Weighted clusters for the spin-1/2 Heisenberg model on a modulated square lattice, J = (1, 0.8, 0.3, 0.8)

Spins 1/2 sit on an infinite square lattice with a periodic pattern of couplings. Its 2D cell has eight sites (A1 to A4, B1, B2, C, D), and B2(−1,0) is B2 shifted by (−1,0) cells. Each cell's 16 bonds form four symmetry classes:
class 1, J₁ = 1: A1–B1, A2–B2(−1,0), A3–B2, A4–B1 (making three-site paths)
class 2, J₂ = 0.8: A1–C(−1,−1), A2–C, A3–C, A4–C(0,−1) (making four-arm stars)
class 3, J₃ = 0.3: A1–D, A2–D(0,1), A3–D(1,1), A4–D (making four-arm stars)
class 4, J₄ = 0.8: A1–B2(−1,0), A2–B1, A3–B1, A4–B2 (making three-site paths)
H = Σ J Sᵢ·Sⱼ counts each bond once, with ħ = 1. Bound the ground-state energy per site, e.

Bounds are rounded outwards (lower ones down, upper ones up). Unless stated otherwise, gaps and percentages come from the printed numbers.

Let c₁, c₂, c₃, c₄ be the means of ⟨S·S⟩ over each class. Then e = 0.5 c₁ + 0.4 c₂ + 0.15 c₃ + 0.4 c₄. Adding angular momenta shows c₁ + c₂ + c₃ ≥ −5/4 on a three-arm star (A1, B1, D, C(−1,−1)), 2c₁ + 2c₄ ≥ −3/2 on a four-arm star (B1, A1, A2, A3, A4), 4c₂ ≥ −3/2 on a four-arm star (C, A2, A3, A4(0,1), A1(1,1)) and 4c₃ ≥ −3/2 on a four-arm star (D, A1, A4, A2(0,−1), A3(−1,−1)). Multiplying by 0.1, 0.2, 0.075 and 0.0125 and summing gives e ≥ −0.5563.

Any state bounds e from above. These repeat a unit along the given cell vectors, perhaps with commuting or disjoint gates on top, so that interval arithmetic can evaluate them on the infinite lattice.
optimized unit | repeated by | e ≤
eight unentangled spins | (1,0) (0,1) | −0.3625 + 10⁻⁶
eight spins with 16 commuting gates exp(−iθSᶻSᶻ), one a bond, in local axes | (1,0) (0,1) | −0.4696
one 16-site cluster | (1,1) (1,−1) | −0.4594
one 16-site cluster joined by four 4-site gates | (1,1) (1,−1) | −0.4844

For Anderson's cluster bound, spread one cell's total couplings, 4 for c₁, 3.2 for c₂, 1.2 for c₃ and 3.2 for c₄, over the matching terms in a cluster, to make an operator W. Averaged over its symmetry copies, ⟨W⟩ = 8e in the ground state, so e ≥ λ/8 for its lowest eigenvalue λ. The weights can be tuned, and other terms added with weights that cancel over equivalent places, since neither changes that average. These are five of 46 clusters tried with tuned weights, each the best trade-off of bound and simplicity in its size range, except V, picked as a weaker contrast:
I, A1 with its four neighbours and two further sites: A1, B1, B2(−1,0), C(−1,−1), D, A2, A4
II, A1 with its four neighbours and four further sites: A1, B1, B2(−1,0), C(−1,−1), D, A2, A3(−1,−1), A4, A3
III, A1 with its four neighbours and six further sites: A1, B1, B2(−1,0), C(−1,−1), D, A2, A3(−1,−1), A4(−1,0), A4, A2(−1,−1), A3
IV, A1 with its four neighbours and eight further sites: A1, B1, B2(−1,0), C(−1,−1), D, A2, A3(−1,−1), A4(−1,0), A4, A2(−1,−1), A2(0,−1), A3, B2(−1,−1)
V, D with its four neighbours and eight further sites: D, A1, A4, A2(0,−1), A3(−1,−1), B1, B2(−1,−1), C(0,−1), C(−1,−1), B2, B1(0,−1), B2(−1,0), B1(−1,−1)

The table has certified lower bounds on e, with the number of free weights in brackets. The gap is from a row's best bound to the best trial state's energy, relative to that energy's magnitude, 0.4844.
cluster | sites | bonds by class | equal weights | tuned weights | added pair terms | added four-site terms | gap | seconds
I | 7 | 3+1+2+2 | −0.6347 | −0.5619 (4) | none free | −0.5619 (5) | 16% | <0.1
II | 9 | 3+2+3+3 | −0.6000 | −0.5475 (7) | −0.5458 (10) | −0.5456 (31) | 13% | 0.2
III | 11 | 3+4+3+4 | −0.5507 | −0.5262 (10) | −0.5169 (21) | not run | 6.7% | 0.3
IV | 13 | 5+4+4+4 | −0.5524 | −0.5234 (13) | −0.5138 (40) | not run | 6.1% | 6
V | 13 | 4+4+4+4 | −0.5460 | none free | none free | not run | 13% | 0.1
On IV, tuned weights close 43% of the gap from −0.5524 and added pair terms 14%. The 11 sites of III beat the 13 of V by 0.0291.

Number the sites of IV from 1 to 13. Each row's terms share its weight evenly.
for | terms | equal weight | mean in a ground state of that W | tuned weight
c₁ | 1–2 | 0.8 | −0.310 | 2.31
c₁ | 2–9 | 0.8 | −0.377 | 1.36
c₁ | 3–6 | 0.8 | −0.418 | 0.2
c₁ | 7–13 | 0.8 | −0.417 | 0.1
c₁ | 11–13 | 0.8 | −0.552 | 0.03
c₂ | 1–4 | 0.8 | −0.322 | 1.47
c₂ | 4–7 | 0.8 | −0.298 | 0.61
c₂ | 4–8 | 0.8 | −0.367 | 0.55
c₂ | 4–10 | 0.8 | −0.422 | 0.57
c₃ | 1–5 | 0.3 | −0.277 | 0.77
c₃ | 5–7 | 0.3 | −0.356 | 0.16
c₃ | 5–9 | 0.3 | −0.357 | 0.11
c₃ | 5–11 | 0.3 | −0.337 | 0.16
c₄ | 1–3 | 0.8 | −0.369 | 0.79
c₄ | 2–6 | 0.8 | −0.355 | 1.14
c₄ | 2–12 | 0.8 | −0.402 | 1.13
c₄ | 3–8 | 0.8 | −0.417 | 0.14
Equal weights let c₁ be −0.552 on 11–13 but −0.310 on the equivalent 1–2. Tuning gives these two terms the weights 0.030 and 2.3, and both means become −0.392 in a mixture of the tuned W's lowest states. For total Sᶻ = 1/2, 3/2, 5/2, 7/2, 9/2, W's lowest levels are −4.1865, −4.1865, −4.1149, −3.7154, −3.0644, and no other sector goes below the least of them. With these rounded weights, interval Cholesky factorization proves W ≥ −4.1866, so e ≥ −0.5234.

That optimum still tells apart operators that the lattice makes equivalent. Added terms equalize the sets (a), (b) and (c) in turn, each the best of up to four tried, using five of the 27 further free weights.
set | added terms | mean just before its turn | weight
(a) | S·S on 2–8 | −0.172 | 0.349
(a) | S·S on 3–12 | −0.282 | −0.298
(a) | S·S on 10–13 | −0.295 | −0.051
(b) | S·S on 1–12 | 0.203 | −0.799
(b) | S·S on 6–8 | 0.231 | 0.042
(b) | S·S on 6–9 | 0.244 | 0.757
(c) | S·S on 2–10 | −0.170 | 0.083
(c) | S·S on 8–13 | −0.293 | −0.083
The 17 earlier weights are now 2.354, 1.478, 0.049, 0.115, 0.004, 1.462, 0.654, 0.531, 0.553, 0.773, 0.178, 0.092, 0.157, 0.755, 1.303, 1.11, 0.032. With this rounding, W ≥ −4.1422, so e ≥ −0.5178, a gain of 0.0056. With unrounded weights, the three steps bring 34.6%, 54.5% and 10.9% of the gain. The table's −0.5138 comes from a separate certificate, with all 40 free weights tuned to seven decimals.

The best lower bound is the table's entry for IV with added pair terms, whose certificate isn't printed. So −0.5138 ≤ e ≤ −0.4844, which is 0.1219 to 0.1513 below the unentangled state's −0.3625. Quantum Monte Carlo on 960 sites at temperature 1/40 gives an uncertified −0.4909 ± 0.0001, 78% of the way from the lower bound to the upper.
uncertified mean | optimum of cluster IV | best trial state | difference × coefficient in e
c₁ | −0.3837 | −0.3691 | 0.0073
c₂ | −0.3505 | −0.3303 | 0.0081
c₃ | −0.3239 | −0.2676 | 0.0084
c₄ | −0.3328 | −0.3190 | 0.0055
The last column adds up to 0.0293, which differs from cluster IV's gap of 0.0294 owing to rounding.

Retuning cluster IV, without added terms, at other values of J₂ gives these bounds, beside its uncertified means:
J₂ | e ≥ | c₁ | c₂ | c₃ | c₄
0.2 | −0.4198 | −0.40 | −0.33 | −0.34 | −0.34
0.4 | −0.4533 | −0.40 | −0.34 | −0.34 | −0.34
0.6 | −0.4880 | −0.40 | −0.35 | −0.33 | −0.34
1 | −0.5591 | −0.39 | −0.36 | −0.32 | −0.34
1.2 | −0.5951 | −0.39 | −0.36 | −0.32 | −0.34
1.6 | −0.6677 | −0.38 | −0.36 | −0.32 | −0.34
Used as a trial state at another J₂, the original ground state has energy e + (0.5 c₂)(J₂ − 0.8), which can't be below that row's bound. Since e ≤ −0.4844, J₂ = 1.6 gives c₂ ≥ (−0.6677 + 0.4844)/0.4 ≥ −0.459 and J₂ = 0.2 gives c₂ ≤ (−0.4198 + 0.4844)/(−0.3) ≤ −0.215.